Stability against breakup of a negative biexciton with hole mass 20 and electron mass 1 in a plane

Five point charges move in a continuous plane, with H = Σ pᵢ²/2mᵢ + Σᵢ<ⱼ qᵢqⱼ/rᵢⱼ and ħ = 1. Particles 1 to 5 have charges +1, +1, −1, −1, −1 and masses 20, 20, 1, 1, 1. E is the bottom of the spectrum, at zero total momentum. No exclusion principle is imposed, as if identical particles were bosons or all had different internal states. Labels such as 13 name groups of particles. Is there a bound state, and by how much?

All bounds are rounded outwards (lower ones down, upper ones up). Percentages come from the printed numbers and, except the first trial function's, are rounded down.

By the HVZ theorem the continuum starts at the lowest breakup into two fragments. A trial energy proves binding only against lower bounds on those. A fragment with no attraction counts as 0, and a pair with attraction −g/r and ν = 1/mᵢ + 1/mⱼ has −2g²/ν. Triples are bounded below by a verified local energy (Barta) or by their pairs, and quadruples by a splitting into triples. Upper bounds come from Gaussians or from their own breakups. Rounded outwards:
13, 14, 15, 23, 24, 25: g = 1, ν = 1.05, energy [−1.9048, −1.9047]
123, 124, 125: [−2.4006, −2.3896], at least 25% below its pair 13
134, 135, 145, 234, 235, 245: [−2.1427, −2.1292], at least 11% below its pair 13
1234, 1235, 1245: [−5.7499, −4.5582]
1345, 2345: [−2.8640, −2.1292]

The breakups, up to symmetry, are:
fragments | their charges | energy
1234 + 5 | 0, −1 | [−5.7499, −4.5582]
134 + 25 | −1, 0 | [−4.0475, −4.0339]
123 + 45 | +1, −2 | [−2.4006, −2.3896]
1345 + 2 | −2, +1 | [−2.8640, −2.1292]
345 + 12 | −3, +2 | 0
The lowest is 1234 + 5.

A first trial function is exp(−Σ aᵢⱼrᵢⱼ²), with a₁₃ = a₁₄ = a₁₅ = a₂₃ = a₂₄ = a₂₅ = 0.39 and the rest zero. Its kinetic energy is Σaν ≈ (6 × 0.39 × 1.05) ≈ 2.46. Each ⟨1/r⟩ is √(2π/Ω), where Ω is the pair's resistance in a network of conductances aᵢⱼ: Ω₁₂ = 1.709, Ω₁₃ = Ω₁₄ = Ω₁₅ = Ω₂₃ = Ω₂₄ = Ω₂₅ = 1.709, Ω₃₄ = Ω₃₅ = Ω₄₅ = 2.564. The potential energy is 1.917 − 6 × 1.917 + 3 × 1.565 ≈ −4.89. The total, about −2.43, is 58% short of −5.7499.

Sums of such Gaussians, symmetrized and with every aᵢⱼ locally optimized as a random search adds terms, under a growing cap on their widths, give in ball arithmetic the upper bounds U. Margins are relative, and rounded down.
Gaussians | U | margin below −5.7499 | below −4.5582 (no proof) | seconds
1 | −3.97 | −31.0% | −13.0% | 0.04
4 | −4.85 | −15.7% | 6.40% | 0.2
12 | −5.07 | −11.9% | 11.2% | 1
35 | −5.1104 | −11.2% | 12.1% | 2.9
100 | −5.1171 | −11.1% | 12.2% | 12
300 | −5.1179 | −11.0% | 12.2% | 71

The best U is 0.56 below the fragments' own upper bound, but two upper bounds prove nothing. Binding stays unproved until 1234 + 5 can be shown to lie above −5.1179. A separate splitting of H into triples gives E ≥ −8.645, so the binding energy is at most 4.09.

In the last trial state (⟨1/r⟩ is rounded so as to raise the energy, and ⟨r⟩ is uncertified):
pairs | qᵢqⱼ | ⟨1/r⟩ | ⟨r⟩ | ⟨r⟩ of the pair alone
12 | +1 | 2.1688 | 0.560 | –
13, 14, 15, 23, 24, 25 | −1 | 2.8503 | 0.716 | 0.525
34, 35, 45 | +1 | 1.5660 | 1.04 | –